The second electron miniband of a CdZnSe/ZnSe superlattice with three layers in 7.5 nm

At zero in-plane momentum, an electron's envelope u(z) has H = −(d/dz) p (d/dz) + V, with p = (38.1/m) meV nm² for a relative mass m. These model layers repeat without end:

layer | material | d (nm) | V (meV) | m
1 | ZnSe | 1.5 | 250 | 0.16
2 | Cd0.3Zn0.7Se | 4 | 0 | 0.14
3 | Cd0.15Zn0.85Se | 2 | 120 | 0.15

Enclose miniband 2 for all Bloch vectors, in meV.

All bounds are rounded outwards (lower ones down, upper ones up). Widths, gaps and percentages come from the printed bounds.

A free (Neumann) cut lets u jump, so it can only lower the levels. A hard (Dirichlet) one forces u = 0, and can only raise them. Neither leaves any dependence on the Bloch vector. Cutting all three interfaces leaves boxes with levels V + p(jπ/d)², from j = 0 if free and j = 1 if hard. Here p ≈ 238.13, 272.14, 254.0 and pπ²/d² ≈ 1045, 167.9, 626.7. Rounded outwards, the free levels start 0, 120, 167 and the hard ones 168, 672, 747.

Each level is certified by a count. A layer's solution with end values u and w gives ⟨H − E⟩ = a(u² + w²) − 2buw, where q = √(|E − V|/p), a = pq cot qd and b = pq/sin qd (hyperbolic if E < V). Adding these forms gives an exact Schur complement, a cyclic matrix in which neighbouring interfaces couple by −b (the last by +b if u is antiperiodic). So the levels below E number Σ ⌊qd/π⌋, over layers with E > V, plus that matrix's negative pivots (Wittrick–Williams).

By Floquet theory the bottom of miniband 2 is the second antiperiodic level. At E = 170.2, with p and q unrounded in the later columns:

layer | E − V | q | qd | a | b
1 | −79.8 | 0.5789 | 0.868 | 196.778 | 140.425
2 | 170.2 | 0.7908 | 3.163 | 9909.905 | −9912.242
3 | 50.2 | 0.4446 | 0.889 | 91.625 | 145.417

From the interface before layer 1, the diagonal is 288.403, 10106.683, 10001.530 and the corner entry 145.417. These rounded entries have pivots 288, 10038, 0.12, of the same signs as the exact ones, so the count is 1 + 0 = 1 and the bottom is above 170.2.

The top of miniband 2 is the second periodic level. At E = 242.5:

layer | E − V | q | qd | a | b
1 | −7.5 | 0.1775 | 0.266 | 162.482 | 156.890
2 | 242.5 | 0.9440 | 3.776 | 349.188 | −433.505
3 | 122.5 | 0.6945 | 1.389 | 32.438 | 179.352

From the interface before layer 1, the diagonal is 194.920, 511.670, 381.626 and the corner entry −179.352. These rounded entries have pivots 195, 385, −0.34, of the same signs as the exact ones, so the count is 1 + 1 = 2 and the top is below 242.5.

Bisecting on the same count gives the levels for each choice of cut:

cut at | bottom ≥ | top ≤ | excess over the last row's width | time
every interface | 120 | 672 | 665% | –
middle of layer 1 only | 170.2 | 244.7 | 3.2% | 53 ms on average
middle of layer 2 only | 68 | 260 | 166% | –
middle of layer 3 only | 170 | 275 | 45% | –
no cut | 170.22 | 242.42 | – | 40 ms

With no cut, the bottom is also at most 170.23 and the top at least 242.41, so the width lies in [72.18, 72.20]. Miniband 1 ends in [64.69, 64.70], so the gap below lies in [105.52, 105.54]. Miniband 3 starts in [303.21, 303.22], so the gap above lies in [60.79, 60.81].